Twelve impenetrable particles of unequal masses

Point particles of masses 1, 6, 4, 1, 2, 6, 1, 4, 1, 4, 1 and 3 keep that order in a hard box of length 1. H = −Σ(1/mᵢ)∂ᵢ², and ψ vanishes at every contact, so this is a billiard in a 12-simplex. Bound its ground energy E, in units of π².

Bounds are rounded outwards (lower ones down, upper ones up). Percentages come from the printed bounds.

Equal masses m are free fermions with E = 650/m, and adding mass lowers E, so 325/3 ≤ E ≤ 650.

Let s₀, …, s₁₂ be the gaps. Their product φ is positive, and its local energy Hφ/φ, whose minimum is a lower bound (Barta), is 2/(s₀s₁) + 1/(3s₁s₂) + 1/(2s₂s₃) + 2/(s₃s₄) + 1/(s₄s₅) + 1/(3s₅s₆) + 2/(s₆s₇) + 1/(2s₇s₈) + 2/(s₈s₉) + 1/(2s₉s₁₀) + 2/(s₁₀s₁₁) + 2/(3s₁₁s₁₂). Apply AM–GM with the weights (8, 2, 3, 6, 5, 2, 7, 2, 7, 2, 7, 4)/55. The resulting monomial is least at s = (8, 10, 5, 9, 11, 7, 9, 9, 9, 9, 9, 11, 4)/110, so π²E ≥ 8×55³/(4⁴·5⁵·6⁶·7²⁸·8²⁰·9⁵⁴·10¹⁵·11²²·12¹¹)^(1/55), or E ≥ 217.2.

Dropping the kinetic energy of every (k + 1)-th particle turns it into a wall that may stand anywhere. A block between walls costs e/length², and by Hölder the blocks together cost at least (Σ∛e)³. Unequal blocks are triangles and tetrahedra, certified by finite elements. Their e and all cube roots are rounded down.

k | frozen particles | blocks' masses and e | cost
1 | 1, 3, 5, 7, 9, 11 | (6) 1/6; (1) 1; (6) 1/6; (4) 1/4; (4) 1/4; (3) 1/3 | (0.550 + 1 + 0.550 + 0.629 + 0.629 + 0.693)³ ≥ 66.47
1 | 2, 4, 6, 8, 10, 12 | (1) 1; (4) 1/4; (2) 1/2; (1) 1; (1) 1; (1) 1 | (1 + 0.629 + 0.793 + 1 + 1 + 1)³ ≥ 159.3
2 | 1, 4, 7, 10 | (6, 4) 1.031; (2, 6) 1.555; (4, 1) 2.812; (1, 3) 3.111 | (1.010 + 1.158 + 1.411 + 1.459)³ ≥ 127.8
2 | 2, 5, 8, 11 | (1) 1; (4, 1) 2.812; (6, 1) 2.475; (1, 4) 2.812; (3) 1/3 | (1 + 1.411 + 1.352 + 1.411 + 0.693)³ ≥ 201.9
2 | 3, 6, 9, 12 | (1, 6) 2.475; (1, 2) 3.643; (1, 4) 2.812; (4, 1) 2.812 | (1.352 + 1.538 + 1.411 + 1.411)³ ≥ 186.3
3 | 1, 5, 9 | (6, 4, 1) 5.678; (6, 1, 4) 5.466; (4, 1, 3) 6.515 | (1.784 + 1.761 + 1.867)³ ≥ 158.5
3 | 2, 6, 10 | (1) 1; (4, 1, 2) 7.369; (1, 4, 1) 10.34; (1, 3) 3.111 | (1 + 1.945 + 2.178 + 1.459)³ ≥ 285.1
3 | 3, 7, 11 | (1, 6) 2.475; (1, 2, 6) 6.832; (4, 1, 4) 6.027; (3) 1/3 | (1.352 + 1.897 + 1.819 + 0.693)³ ≥ 191.2
3 | 4, 8, 12 | (1, 6, 4) 5.857; (2, 6, 1) 7.398; (1, 4, 1) 10.34 | (1.802 + 1.948 + 2.178)³ ≥ 208.3

Each particle moves in k of its k + 1 rows, so E ≥ 66.47 + 159.3 ≥ 225.7, E ≥ (127.8 + 201.9 + 186.3)/2 ≥ 258.0 and E ≥ (158.5 + 285.1 + 191.2 + 208.3)/3 ≥ 281.0. From above, try Πsᵃ, with a power a for each gap.

gap | adjacent Σ1/m | a | Σ(1/m)/(2a − 1) | mean s
s₀ | 1 | 3/2 | 1/2 | 4/49.5 = 0.081
s₁ | 1 + 1/6 = 7/6 | 3/2 | 7/12 | 4/49.5 = 0.081
s₂ | 1/6 + 1/4 = 5/12 | 1 | 5/12 | 3/49.5 = 0.061
s₃ | 1/4 + 1 = 5/4 | 3/2 | 5/8 | 4/49.5 = 0.081
s₄ | 1 + 1/2 = 3/2 | 3/2 | 3/4 | 4/49.5 = 0.081
s₅ | 1/2 + 1/6 = 2/3 | 5/4 | 4/9 | 3.5/49.5 = 0.071
s₆ | 1/6 + 1 = 7/6 | 3/2 | 7/12 | 4/49.5 = 0.081
s₇ | 1 + 1/4 = 5/4 | 3/2 | 5/8 | 4/49.5 = 0.081
s₈ | 1/4 + 1 = 5/4 | 3/2 | 5/8 | 4/49.5 = 0.081
s₉ | 1 + 1/4 = 5/4 | 3/2 | 5/8 | 4/49.5 = 0.081
s₁₀ | 1/4 + 1 = 5/4 | 3/2 | 5/8 | 4/49.5 = 0.081
s₁₁ | 1 + 1/3 = 4/3 | 3/2 | 2/3 | 4/49.5 = 0.081
s₁₂ | 1/3 | 1 | 1/3 | 3/49.5 = 0.061

With Σ(2a + 1) = 49.5 and the fourth column's sum, Dirichlet's integral gives π²E ≤ 48.5×47.5×(533/72)/4. A polynomial factor improves on it:

degree | terms | E ≤ | excess over 285.1 | time
0 | 1 | 432.0 | 52% | 6 ms
1 | 13 | 429.0 | 50% | 7 ms
2 | 91 | 390.8 | 37% | 20 ms
3 | 455 | 381.2 | 34% | 0.5 s

So 285.1 ≤ E ≤ 381.2, where the lower bound is the cost of freezing particles 2, 6 and 10, since each row is a bound by itself. The last trial state has the mean gaps (0.076, 0.079, 0.059, 0.083, 0.087, 0.068, 0.081, 0.082, 0.082, 0.082, 0.082, 0.084, 0.055).